Casimir inequalities for the spin-1 Heisenberg ladder with decorated rungs

Each cell n ∈ ℤ has spins aₙ, bₙ and cₙ of length 1 (ħ = 1), and

H = Σₙ [4 (aₙ·aₙ₊₁ + cₙ·cₙ₊₁) + 3 (aₙ·bₙ + bₙ·cₙ)].

Bound the ground-state energy per cell, e, in exact rationals by adding angular momenta.

Bounds and percentage ranges are rounded outwards (lower ends down, upper ends up). The gap and percentages come from the printed bounds.

Averaged over n, let x = ⟨aₙ·aₙ₊₁ + cₙ·cₙ₊₁⟩/2 and y = ⟨aₙ·bₙ + bₙ·cₙ⟩/2, so that e = 8x + 6y. A block here is two groups of spins, with one coupling inside each and one between them. The pairs in a group of total length A add up to [A(A + 1) − Σs(s + 1)]/2, and groups of lengths A ≥ B have a scalar product in [−B(A + 1), AB]. A block's lowest level, averaged over its images under the lattice's symmetries, is a linear inequality on the means, and a linear program combines these.

Single bonds give x ≥ −2 and y ≥ −2, so e ≥ −16 − 12 = −28.

Blocks of three spins:
- a₂·(a₁ + a₃) ≥ −1×(2 + 1), so x ≥ −3/2 (the last optimum had −2).
- a₁·(b₁ + a₂) ≥ −1×(2 + 1), so x + y ≥ −3 (was −4).
Then e = 2x + 6(x + y) ≥ −3 − 18 = −21. An optimal point is x = −3/2, y = −3/2.

Blocks of up to four spins:
- a₂·(a₁ + b₂ + a₃) ≥ −1×(3 + 1), so 2x + y ≥ −4 (was −9/2).
- b₁·(a₁ + c₁) ≥ −1×(2 + 1), so y ≥ −3/2.
Then e = 4(2x + y) + 2y ≥ −16 − 3 = −19. An optimal point is x = −5/4, y = −3/2. Such blocks of five or six gain nothing in x and y alone.

All two-group blocks of up to six among seven consecutive spins (ordered a₁, b₁, c₁, a₂, …), with 10 unknowns, stay at −19.

From above, take products of blocks in which two groups at full length are coupled to their least total spin. The projection theorem gives the moments, and a bond between blocks has their product. Periods of 1, 2 and 3 cells were searched.
- Single spins, repeated every two cells: point a₁, c₁, b₂ up and b₁, a₂, c₂ down. Then x = −1 and y = −1, so e ≤ −14.
- Pairs: nothing lower was found.
- Up to five spins: nothing lower was found.

Numerically, weighted clusters of 8 spins certify e ≥ −18.582 (0.2 s for the best cluster tried), and a matrix-product state of bond dimension 32 certifies e ≤ −17.465 (1 s). The gap between the rational bounds −19 and −14 is 5.00, about 29% of |e| ≈ 17.465. By the numerical bounds, the rational lower bound's own error is 8 to 31% of that gap.

The matrix-product state has x = −1.2106 and y = −1.2968 (uncertified). Its excess over −19, which includes its own error, is the sum of each inequality's slack times its multiplier:

inequality | slack | multiplier | product
2x + y ≥ −4 | 0.2820 | 4 | 1.1280
y ≥ −3/2 | 0.2032 | 2 | 0.4064

These products, from the rounded means, add up to 1.5344.

With coupling J on the y bonds, e = 8x + 2Jy. The inequalities above give:

J | optimal x, y | e ≥
0 to 2 | −3/2, −1 | −12 − 2J
2 to 16 | −5/4, −3/2 | −10 − 3J